Boundary terms in a cluster bound for the t–J–V model on a chain with four-rings and four sites per cell at n = 3/4

Spin-½ electrons move on an infinite one-dimensional lattice with sites A, B, C and D in each cell, and the operators c are projected so that no site is doubly occupied. Each cell's bonds, with the far end's cell offset in brackets, are of five types:
  α: A–B
  β: A–D
  γ: C–D
  δ: A–A(1)
  ζ: B–D(1)
Coordination numbers are 4 for A, 2 for B, 1 for C, and 3 for D.

  H = Σ_bonds [−t T_ij + V n_i n_j + J(S_i·S_j − (1/4) n_i n_j)],

with T_ij = Σ_σ (c†_iσ c_jσ + h.c.), n_i = n_i↑ + n_i↓ and S_i the spin at i. Here t = 1, V = 1 and J = 0.5. There are n = 3/4 electrons per site, or 3 per cell, and e is the ground-state energy per site.

Take the cluster A0 B0 A1 B1 C1 D1 A2, with sites numbered 1 to 7 in that order. Sites are named by position, so B1 is site B of cell 1. Which equalities between the means of equivalent operators raise its lower bound on e most, once the weights of H's own terms are optimized?

Bounds are rounded outwards (lower ones down, upper ones up). Gaps and percentages come from the printed numbers.

Averaging a ground state over the lattice's symmetries keeps its energy and gives equivalent terms equal means. So if a cluster operator h has the same total coefficient, for each type of term, as one cell of H − μ Σ n_i, then 4e − 3μ = ⟨h⟩, which is at least the lowest level λ of h over all sectors of particle number and Sᶻ. Each bound has its own best μ, and a cluster's means refer to a mixture of the lowest states of h with the right density. The cluster has the bonds α 12 34, β 36, γ 56, δ 13 37, ζ 26. Equal weights give
  h = −0.5(T_12 + T_13 + T_34 + T_37) − (T_26 + T_36 + T_56) + 0.25(S_1·S_2 + S_1·S_3 + S_3·S_4 + S_3·S_7) + 0.4375(n_1 n_2 + n_1 n_3 + n_3 n_4 + n_3 n_7) + 0.5(S_2·S_6 + S_3·S_6 + S_5·S_6) + 0.875(n_2 n_6 + n_3 n_6 + n_5 n_6) − μ[(1/3)(n_1 + n_3 + n_7) + 0.5(n_2 + n_4) + (n_5 + n_6)],
and e ≥ −0.3542 at μ ≈ 2.61. The largest sector has 210 states. Some of the means that should agree are (uncertified)
  T_12 0.626, T_34 0.324;
  S_1·S_2 −0.128, S_3·S_4 −0.042;
  T_13 0.448, T_37 0.406;
  n_1 n_3 0.129, n_3 n_7 0.199;
  n_1 0.740, n_3 0.256, n_7 0.940;
  n_2 0.457, n_4 0.963.
The optimized weights, at μ = 3.01, round to
  h = −0.65 T_12 − 0.35 T_34 − T_36 − T_56 − 0.71 T_13 − 0.29 T_37 − T_26 + 0.3 S_1·S_2 + 0.2 S_3·S_4 + 0.5 S_3·S_6 + 0.5 S_5·S_6 + 0.36 S_1·S_3 + 0.14 S_3·S_7 + 0.5 S_2·S_6 + 0.085 n_1 n_2 + 0.79 n_3 n_4 + 0.875 n_3 n_6 + 0.875 n_5 n_6 + 0.505 n_1 n_3 + 0.37 n_3 n_7 + 0.875 n_2 n_6 − 0.67 n_1 − 2.21 n_3 − 0.13 n_7 − 2.43 n_2 − 0.58 n_4 − 3.01 n_5 − 3.01 n_6.
With 0, 1, 2, … electrons the lowest levels are about 0.00, −4.62, −7.49, −9.53, −9.757, −9.753, −9.723, −8.69. The proved minimum gives e ≥ [−9.7570 + 3.01 × 3]/4 ≥ −0.1818. A separate certificate, not shown, has less rounded coefficients, and its own minimum over all particle numbers gives −0.1805.

Upper bounds come from trial states. Uncorrelated sites, filled at random, have energy 315/512. A Fermi sea with one fixed spin direction on each site in a doubled cell (a net spin of 0.12 per site, densities that differ by up to 0.51 on equivalent sites) gives e ≤ 0.0012. Matrix-product states of bond dimension 16, 40 and 100 give e ≤ −0.1363, −0.1377 and −0.1378, the last with Sᶻ = 1/2 per cell. A gap is the distance from a lower bound to −0.1378, relative to the energy 315/512 + 0.1378 ≈ 0.7530 gained over the uncorrelated sites.

If operators F and G are equivalent in the lattice, a multiple of F − G may be added to h, and the best one forces ⟨F⟩ = ⟨G⟩. We write S_ij = ½ c†_i σ c_j + h.c. (σ being the Pauli matrices). For the five types of operator whose means disagree most, among simple ones on up to three orbitals, imposing just the most violated relation gives
  n_3 T_47 − n_1 T_23, with mean 0.441: e ≥ −0.1706;
  T_47 − T_23, with mean 0.437: e ≥ −0.1730;
  S_2·S_3 − S_4·S_7, with mean 0.297: e ≥ −0.1735;
  S_2·S_13 − S_4·S_37, with mean 0.255: e ≥ −0.1734;
  S_3·S_12 − S_7·S_34, with mean 0.221: e ≥ −0.1723.
Each step below makes such trials and keeps the best, reoptimizing all coefficients. An arrow is a translation, and ~ another symmetry.
step | F | G | their sites | ⟨F⟩, ⟨G⟩ before | both after | lower bound | its rise as a share of the starting gap
1 | n_3 T_47 | n_1 T_23 | A1 B1 A2 → A0 B0 A1 | 0.350, −0.091 | −0.014 | −0.1706 | 23%
2 | n_7 T_34 | n_3 T_12 | A2 A1 B1 → A1 A0 B0 | 0.322, 0.251 | 0.250 | −0.1683 | 5.4%
3 | S_1·S_23 | S_3·S_47 | A0 B0 A1 → A1 B1 A2 | −0.085, −0.100 | −0.090 | −0.1678 | 1.2%
4 | S_4·S_37 | S_2·S_13 | B1 A1 A2 → B0 A0 A1 | −0.107, −0.139 | −0.137 | −0.1676 | 0.5%
5 | n_1 S_2·S_3 | n_3 S_4·S_7 | A0 B0 A1 → A1 B1 A2 | 0.004, −0.024 | −0.005 | −0.1669 | 1.6%
6 | n_4 n_7 | n_2 n_3 | B1 A2 → B0 A1 | 0.464, 0.452 | 0.454 | −0.1662 | 1.6%
7 | n_7 S_3·S_4 | n_3 S_1·S_2 | A2 A1 B1 → A1 A0 B0 | −0.026, −0.042 | −0.039 | −0.1656 | 1.4%
8 | S_7·S_34 | S_3·S_12 | A2 A1 B1 → A1 A0 B0 | −0.039, −0.057 | −0.058 | −0.1653 | 0.7%
9 | T_23 | T_47 | B0 A1 → B1 A2 | 0.141, 0.124 | 0.147 | −0.1651 | 0.5%

Optimizing the weights of H's terms imposes 9 relations and gives −0.1805. Whole families add to that:
family | more relations | lower bound | share of that gap closed
+ n_k T_ij | 3 | −0.1682 | 29%
+ S_k·S_ij | 3 | −0.1685 | 28%
+ n_k S_i·S_j | 3 | −0.1701 | 24%
+ T_ij | 1 | −0.1730 | 18%
+ S_i·S_j | 1 | −0.1735 | 16%
+ n_k n_i n_j | 1 | −0.1770 | 8.2%
+ n_i n_j | 1 | −0.1781 | 5.6%
+ the families on up to two orbitals together | 3 | −0.1714 | 21%
+ the families on up to three orbitals together | 13 | −0.1651 | 36%
The single families' largest mismatches at the optimized weights are n_3 T_47 0.350 against n_1 T_23 −0.091; S_2·S_13 −0.091 against S_4·S_37 −0.346; n_1 S_2·S_3 0.032 against n_3 S_4·S_7 −0.117; T_47 0.453 against T_23 0.016; S_2·S_3 −0.026 against S_4·S_7 −0.323; n_1 n_2 n_3 0.205 against n_3 n_4 n_7 0.157; n_2 n_3 0.481 against n_4 n_7 0.434.
The last row took 0.9 s from a warm start, and the nine chosen relations reach 100% of its gain over their starting point.

The gap 0.0273 of the best bound splits among the terms of H by the difference of their uncertified means:
term | coefficient per site | mean in the bound | in the best trial state | part of the gap
T_ij on α bonds | −0.25 | 0.4480 | 0.4160 | 0.0080
S_i·S_j on α bonds | 0.125 | −0.1133 | −0.1167 | −0.0004
n_i n_j on α bonds | 7/32 | 0.3990 | 0.4010 | 0.0004
T_ij on β bonds | −0.25 | 0.5610 | 0.6281 | −0.0168
S_i·S_j on β bonds | 0.125 | −0.0587 | −0.0529 | 0.0007
n_i n_j on β bonds | 7/32 | 0.2741 | 0.2422 | −0.0070
T_ij on γ bonds | −0.25 | 0.2247 | 0.2141 | 0.0027
S_i·S_j on γ bonds | 0.125 | −0.2771 | −0.2337 | 0.0054
n_i n_j on γ bonds | 7/32 | 0.6258 | 0.6277 | 0.0004
T_ij on δ bonds | −0.25 | 0.4878 | 0.3872 | 0.0252
S_i·S_j on δ bonds | 0.125 | −0.0473 | −0.0175 | 0.0037
n_i n_j on δ bonds | 7/32 | 0.2292 | 0.2236 | −0.0012
T_ij on ζ bonds | −0.25 | 0.3732 | 0.3357 | 0.0094
S_i·S_j on ζ bonds | 0.125 | −0.2196 | −0.2647 | −0.0056
n_i n_j on ζ bonds | 7/32 | 0.5206 | 0.5312 | 0.0023
These approximate parts add up to 0.0272.

Result: −0.1651 ≤ e ≤ −0.1378, a gap of 3.6%. The lower bound comes from step 9, by a separate certificate that is not shown. The best mean-field energy found, 0.0012, is too high by 0.1390 to 0.1663.